Proving Temple's hypothesis for ¹A₁, ³A₁ and ³E in HeH₄⁴⁺ (trigonal bipyramid, R = 3 bohr)

Two electrons move in the continuum around fixed nuclei: He and H(1) are the poles of a trigonal bipyramid with every edge R, and H(2), H(3) and H(4) go round its equator, where R = 3. In atomic units Ĥ = h₁ + h₂ + 1/r₁₂, with h = −∇²/2 − 2/r_He − 1/r_H(1) − 1/r_H(2) − 1/r_H(3) − 1/r_H(4). Energies omit the nuclear repulsion, 6·1/3 + 3·2/3 + 2/4.899 ≈ 4.408. The point group is C3v, with He at (0, 0, 2.04), H(1) at (0, 0, −2.86) and H(2) at (1.73, 0, −0.41) and the others placed by symmetry. In each of the sectors ¹A₁ (totally symmetric), ³A₁ and ³E (transforming like x), the levels are E₀ ≤ E₁ ≤ …, with each multiplet counted once. How much repulsion must a bound on E₁ keep for Temple's inequality to bound E₀?

Bounds are rounded outwards (lower ones and ρ down, upper ones up). Gaps and widths come from the printed numbers, and the gaps are rounded up.

For a normalized ψ of K symmetrized correlated Gaussians, λ = ⟨Ĥ⟩ is an upper bound and r = (Ĥ − λ)ψ is the residual. If λ < ρ ≤ E₁, then (Ĥ − E₀)(Ĥ − ρ) ≥ 0, which gives Temple's E₀ ≥ λ − ‖r‖²/(ρ − λ). Even with half its kinetic energy, h is certified to stay above −6.7. So with T the electrons' kinetic energy and any s > 0, Ĥ + c ≥ (T + s)/2 for c = 13.4 + s/2. Dividing the product by Ĥ + c discounts the residual's short wavelengths, and gives the weighted bound E₀ ≥ λ − μ(ρ + c)/(ρ − λ) for a certified μ ≥ 2⟨r|(T + s)⁻¹|r⟩. Both norms are rounded up far enough to cover the rounding of λ.

The states of h below −0.756 are counted by the eigenvalues above 1 of its Birman–Schwinger kernel. Expanding that in 1925 Sturmians, with a bound on the rest, shows that eigenvalue number 32 is at most 0.983, so there are only 31: 12×a₁ + 9×e + a₂. Gaussian orbitals |i⟩ approximate those, and 3×a₁ + 2×e more, marked °, allow for correlation. Bounds on their residuals prove h ≥ Σ eᵢ|i⟩⟨i| − 0.756(1 − P), where P projects on all 38. These are the main ones used below, with their radius about the centre of charge, their mean inverse distance from each kind of centre (which shows where they sit) and their e:

orbital | √⟨r²⟩ | ⟨1/r_He⟩ | ⟨1/r_H(1)⟩ | ⟨1/r_H(2)⟩ | e
1a₁ | 2.13 | 1.96 | 0.21 | 0.34 | −3.2278
2a₁ | 1.84 | 0.45 | 0.41 | 0.58 | −2.4012
1e | 2.15 | 0.37 | 0.32 | 0.61 | −2.0376
3a₁ | 2.73 | 0.33 | 0.93 | 0.38 | −1.8807
2e | 2.7 | 0.54 | 0.25 | 0.38 | −1.5361
4a₁ | 3.0 | 0.47 | 0.28 | 0.39 | −1.4835
5a₁ | 2.9 | 0.51 | 0.49 | 0.38 | −1.4169
3e | 2.9 | 0.31 | 0.32 | 0.40 | −1.3799
6a₁ | 3.6 | 0.45 | 0.26 | 0.32 | −1.2796
4e | 3.7 | 0.29 | 0.33 | 0.33 | −1.1573
8a₁ | 4.5 | 0.26 | 0.36 | 0.26 | −1.0145
7e | 4.8 | 0.29 | 0.20 | 0.25 | −0.9035
15a₁° | 3.7 | 1.64 | 0.25 | 0.32 | −0.2701

Without repulsion a configuration has its bare energy, the sum of its e. A state with an electron outside P is only known to lie above −3.2278 − 0.756 = −3.9838, a ceiling on every bound from these orbitals. Bazley's projection restores part of the repulsion: by Cauchy–Schwarz, 1/r₁₂ is at least the operator that is (Q r₁₂ Q)⁻¹ on a set Q of configurations and 0 elsewhere, so that replacement lowers every level. A bound is set either by an eigenvalue of the matrix inside Q or by something left outside. Q starts from the lowest two configurations. Each later step adds the lowest one outside if that holds the bound down, and otherwise the one that gains most at that step. The first few give a certificate: with their bare energies D on a diagonal and a rounded matrix M ≥ Q r₁₂ Q, completing squares in D + M⁻¹ − x leaves as many negative ones as there are eigenvalues below x. That is done with the exact M⁻¹ and shown rounded, without terms under 0.0005, and rounding M and x can leave it a little below the table's row for the same configurations. The conclusions use each table's last row, and not these short certificates. Each table also shows how far below λ the two bounds on E₀ fall with that ρ, rounded up.

¹A₁ has 15·16/2 (a₁⊗a₁) + 11·12/2 (e⊗e) + 1·2/2 (a₂⊗a₂) = 187 configurations. With K = 128 (87 s), λ = −5.445243, ‖r‖² = 0.140, s = 5, c = 15.9 and μ = 1.54×10⁻⁵.

added to Q | its bare energy | ρ set by | ρ | ρ − λ | Temple gap | weighted gap
nothing |  | 1a₁ 2a₁ | −5.629 | −0.183757 | no bound | no bound
(1a₁)² | −3.2278 − 3.2278 = −6.4556 | Q's matrix | −5.572 | −0.126757 | no bound | no bound
1a₁ 2a₁ | −3.2278 − 2.4012 = −5.6290 | Q's matrix | −5.239 | 0.206243 | 0.679 | 0.000797
1a₁ 3a₁ | −3.2278 − 1.8807 = −5.1085 | Q's matrix | −5.231 | 0.214243 | 0.654 | 0.000767
1a₁ 5a₁ | −3.2278 − 1.4169 = −4.6447 | Q's matrix | −5.226 | 0.219243 | 0.639 | 0.000750
1a₁ 6a₁ | −3.2278 − 1.2796 = −4.5074 | Q's matrix | −5.221 | 0.224243 | 0.625 | 0.000734
1a₁ 15a₁° | −3.2278 − 0.2701 = −3.4979 | Q's matrix | −5.217 | 0.228243 | 0.614 | 0.000721
all 187 |  | Q's matrix | −5.196 | 0.249243 | 0.562 | 0.000662

In this order it takes two configurations to lift ρ above λ. For the first three, with x = −5.232:

rows of M | rows of M⁻¹, to four decimals | diagonal of D + M⁻¹ − x
1.132  −0.298  −0.114 | 0.9160  0.1069  0.0442 | −0.3076
−0.298  2.849  −0.714 | 0.1069  0.3796  0.0693 | −0.0174
−0.114  −0.714  4.086 | 0.0442  0.0693  0.2581 | 0.3816

The quadratic form is about 0.382(v₃ + 0.116v₁ + 0.182v₂)² − 0.313(v₁ − 0.316v₂)² + 0.0012v₂². Outside Q nothing is below (2a₁)² at −4.8024, so E₁ ≥ −5.232, against the table's −5.231.

³A₁ has 15·14/2 (a₁⊗a₁) + 11·10/2 (e⊗e) = 160 configurations. With K = 128 (88 s), λ = −5.263221, ‖r‖² = 0.132, s = 5, c = 15.9 and μ = 1.44×10⁻⁵.

added to Q | its bare energy | ρ set by | ρ | ρ − λ | Temple gap | weighted gap
nothing |  | 1a₁ 3a₁ | −5.109 | 0.154221 | 0.856 | 0.001008
1a₁ 2a₁ | −3.2278 − 2.4012 = −5.6290 | 1a₁ 3a₁ | −5.109 | 0.154221 | 0.856 | 0.001008
1a₁ 3a₁ | −3.2278 − 1.8807 = −5.1085 | Q's matrix | −4.851 | 0.412221 | 0.321 | 0.000386
1a₁ 5a₁ | −3.2278 − 1.4169 = −4.6447 | Q's matrix | −4.844 | 0.419221 | 0.315 | 0.000380
1a₁ 4a₁ | −3.2278 − 1.4835 = −4.7113 | Q's matrix | −4.843 | 0.420221 | 0.315 | 0.000379
1a₁ 8a₁ | −3.2278 − 1.0145 = −4.2423 | Q's matrix | −4.841 | 0.422221 | 0.313 | 0.000378
3a₁ 4a₁ | −1.8807 − 1.4835 = −3.3642 | Q's matrix | −4.840 | 0.423221 | 0.312 | 0.000377
all 160 |  | Q's matrix | −4.835 | 0.428221 | 0.309 | 0.000373

Dropping the repulsion already gives ρ > λ. For the first three, with x = −4.846:

rows of M | rows of M⁻¹, to four decimals | diagonal of D + M⁻¹ − x
2.98  −0.64  −0.13 | 0.3499  0.0606  0.0302 | −0.4331
−0.64  4.14  −0.89 | 0.0606  0.2670  0.0746 | 0.0045
−0.13  −0.89  3.29 | 0.0302  0.0746  0.3253 | 0.5266

The quadratic form is about 0.527(v₃ + 0.057v₁ + 0.142v₂)² − 0.435(v₁ − 0.129v₂)² + 0.0012v₂². Outside Q nothing is below 1a₁ 4a₁ at −4.7113, so E₁ ≥ −4.846, against the table's −4.844.

³E has 15·11 (a₁⊗e) + 11·10/2 (e⊗e) + 11·1 (e⊗a₂) = 231 configurations. With K = 128 (86 s), λ = −4.905540, ‖r‖² = 0.110, s = 5, c = 15.9 and μ = 2.36×10⁻⁵.

added to Q | its bare energy | ρ set by | ρ | ρ − λ | Temple gap | weighted gap
nothing |  | 1a₁ 2e | −4.764 | 0.141540 | 0.778 | 0.001857
1a₁ 1e | −3.2278 − 2.0376 = −5.2654 | 1a₁ 2e | −4.764 | 0.141540 | 0.778 | 0.001857
1a₁ 2e | −3.2278 − 1.5361 = −4.7639 | 1a₁ 3e | −4.608 | 0.297540 | 0.370 | 0.000896
1a₁ 3e | −3.2278 − 1.3799 = −4.6077 | 2a₁ 1e | −4.439 | 0.466540 | 0.236 | 0.000580
2a₁ 1e | −2.4012 − 2.0376 = −4.4388 | 1a₁ 4e | −4.386 | 0.519540 | 0.212 | 0.000524
1a₁ 4e | −3.2278 − 1.1573 = −4.3851 | Q's matrix | −4.365 | 0.540540 | 0.204 | 0.000504
1a₁ 7e | −3.2278 − 0.9035 = −4.1313 | Q's matrix | −4.362 | 0.543540 | 0.203 | 0.000501
all 231 |  | Q's matrix | −4.345 | 0.560540 | 0.197 | 0.000487

Dropping the repulsion already gives ρ > λ. For the first three, with x = −4.366:

rows of M | rows of M⁻¹, to four decimals | diagonal of D + M⁻¹ − x
3.02  −0.47  −0.19 | 0.3418  0.0613  0.0179 | −0.5576
−0.47  2.62  0.00 | 0.0613  0.3927  0.0032 | −0.0052
−0.19  0.00  3.63 | 0.0179  0.0032  0.2764 | 0.0347

The quadratic form is about −0.558(v₁ − 0.110v₂ − 0.032v₃)² + 0.0353(v₃ + 0.147v₂)² + 0.0008v₂². Outside Q nothing is below 2a₁ 1e at −4.4388, so E₁ ≥ −4.4388.

Below, E₀ is enclosed by λ and the smallest gap. Separate Ritz calculations bound E₁ from above. The width of E₀'s enclosure is given relative to the ionization energy (the ion's ground energy, from a separate trial function, less this level's upper bound: −3.221 + 5.445 = 2.224 for ¹A₁, −3.221 + 5.263 = 2.042 for ³A₁, −3.221 + 4.905 = 1.684 for ³E).

sector | leading configurations of E₀ → E₁ (uncertified) | E₀ | width | E₁ | E₁ − E₀
¹A₁ | (1a₁)² (67%) → 1a₁ 2a₁ (60%) | [−5.445905, −5.445243] | 0.030% | [−5.196, −5.149] | [0.249, 0.297]
³A₁ | 1a₁ 2a₁ (97%) → 1a₁ 3a₁ (94%) | [−5.263594, −5.263221] | 0.018% | [−4.835, −4.821] | [0.428, 0.443]
³E | 1a₁ 1e (98%) → 1a₁ 2e (84%) | [−4.906027, −4.905540] | 0.029% | [−4.345, −4.327] | [0.560, 0.580]

The second Ritz value of ψ's Gaussians, −4.818 in ³A₁ and −4.283 in ³E, is above E₁ and would be a false ρ. The lowest triplet is ³A₁, as the same methods give ³E ≥ −4.906027 and at least −3.9838 in every other sector.